Free energy of loops that turn at every step on the square lattice

Each edge of the infinite square lattice is empty (0) or carries a bond (1). A vertex has Boltzmann weight 1 with no bond; 3 with two bonds at a right angle; and is otherwise forbidden. Bound κ = lim Z^(1/N), where Z sums these weights on a rectangle of N vertices, with the outgoing edges free. The free energy per vertex is −kT ln κ.

Bounds are rounded outwards (lower ones down, upper ones up), and the gaps between them come from the printed numbers.

Let λₙ and μₙ be the growth factors of Z per row on an open strip and on a cylinder, with rows of n vertices. Building Z column by column instead uses a matrix S that is symmetric, because the weights are mirror symmetric. Rayleigh's principle for S, with half of a strip as trial vector, gives κ^(n−m) ≥ λₙ/λₘ for even m < n, and tr Sⁿ gives κⁿ ≤ μₙ for even n (Calkin–Wilf).

Each growth factor is the top eigenvalue of a transfer matrix T, in which a row stands for the n edges that lead to the next. Rows equivalent under spatial symmetry form one class. Entry (i, j) sums the weights of all rows of class j that can follow one of class i. Rows that are forbidden, or that nothing can follow, are left out.

With no vertices a row is one free edge, so λ₀ = 2.
Strip of 1, on 0, 1: T = [1 6; 6 0], so λ₁ = (1 + √145)/2 ≈ 6.5208.
Strip of 2, on 00, 01, 11: T = [1 6 18; 3 18 0; 18 0 0] has the characteristic factor x³ − 19x² − 324x + 5832, so λ₂ ≈ 21.411.
Cylinder of 2, joined both ways round, on 00, 01, 11: T = [1 0 18; 0 18 0; 18 0 0] has the characteristic factor x² − x − 324, so μ₂ = (1 + √1297)/2 ≈ 18.507.
Strip of 3, on 000, 001, 010, 011, 101, 111: T = [1 6 0 18 9 54; 3 9 9 54 0 0; 0 18 0 0 54 0; 9 54 0 0 0 0; 9 0 54 0 0 0; 54 0 0 0 0 0] maps (52, 47, 43, 43, 40, 40) to (3628, 3288, 3006, 3006, 2790, 2808), so 2790/40 ≤ λ₃ ≤ 2808/40. Numerically, λ₃ ≈ 69.911.
Cylinder of 3, on 000, 001, 011: T = [1 0 27; 0 18 0; 9 0 0], so μ₃ = 18.
Strip of 4, on 0000, 0001, 0010, 0011, 0101, 0110, 0111, 1001, 1011, 1111: T = [1 6 0 18 0 9 54 9 54 162; 3 9 9 27 27 27 162 0 0 0; 0 9 9 27 27 0 0 27 162 0; 9 27 27 162 0 0 0 0 0 0; 0 27 27 0 162 0 0 0 0 0; 9 54 0 0 0 0 0 162 0 0; 27 162 0 0 0 0 0 0 0 0; 9 0 54 0 0 162 0 0 0 0; 27 0 162 0 0 0 0 0 0 0; 162 0 0 0 0 0 0 0 0 0] maps (7, 6, 6, 6, 5, 6, 5, 6, 5, 5) to (1609, 1398, 1377, 1359, 1134, 1359, 1161, 1359, 1161, 1134), so 1359/6 ≤ λ₄ ≤ 1398/6. Numerically, λ₄ ≈ 229.38.
Cylinder of 4, on 0000, 0001, 0011, 0101, 0111, 1111: T = [1 0 36 0 0 162; 0 18 0 0 162 0; 9 0 162 0 0 0; 0 0 0 162 0 0; 0 162 0 0 0 0; 162 0 0 0 0 0] has the characteristic factor x² − 325x + 26244, so μ₄ = (325 + √649)/2 ≈ 175.24.

Each eigenvalue lies between a Rayleigh quotient and the largest ratio (Tv)ᵢ/vᵢ of a positive vector (Collatz–Wielandt), and what follows uses those enclosures unrounded, or the exact values. The table skips some odd n, takes the best m, and gives the least gap so far in ln κ over the estimated entropy, Δ ≈ 0.18 per vertex.
n | m | κ ≥ | κ ≤ | gap/Δ | time
1 | 0 | 3.2603 | – | – | <0.01 s
2 | 0 | 3.2718 | 4.3020 | 152% | <0.01 s
3 | 0 | 3.2696 | – | 152% | <0.01 s
4 | 2 | 3.2731 | 3.6384 | 59% | <0.01 s
5 | 0 | 3.2717 | – | 59% | <0.01 s
6 | 4 | 3.2739 | 3.4545 | 30% | <0.01 s
8 | 6 | 3.2744 | 3.3756 | 17% | 0.01 s
10 | 8 | 3.2748 | 3.3355 | 10% | 0.03 s
12 | 10 | 3.2751 | 3.3133 | 6.4% | 0.09 s
14 | 12 | 3.2753 | 3.3003 | 4.2% | 0.3 s
16 | 14 | 3.2755 | 3.2925 | 2.9% | 2 s

Parity matters here: μ₃^(1/3) = 2.621 is below κ.

Altogether 1.1864 ≤ ln κ ≤ 1.1917. With all weights raised to the powers 1 ∓ 0.2, μ₁₆ gives κ ≤ 2.7009 and κ ≤ 4.0374. As ln κ is convex in that power, chords to κ ≥ 3.2755 bound its slope, the mean log weight per vertex: 0.964 ≤ ⟨ln w⟩ ≤ 1.046. So the entropy has 0.140 ≤ ln κ − ⟨ln w⟩ ≤ 0.228.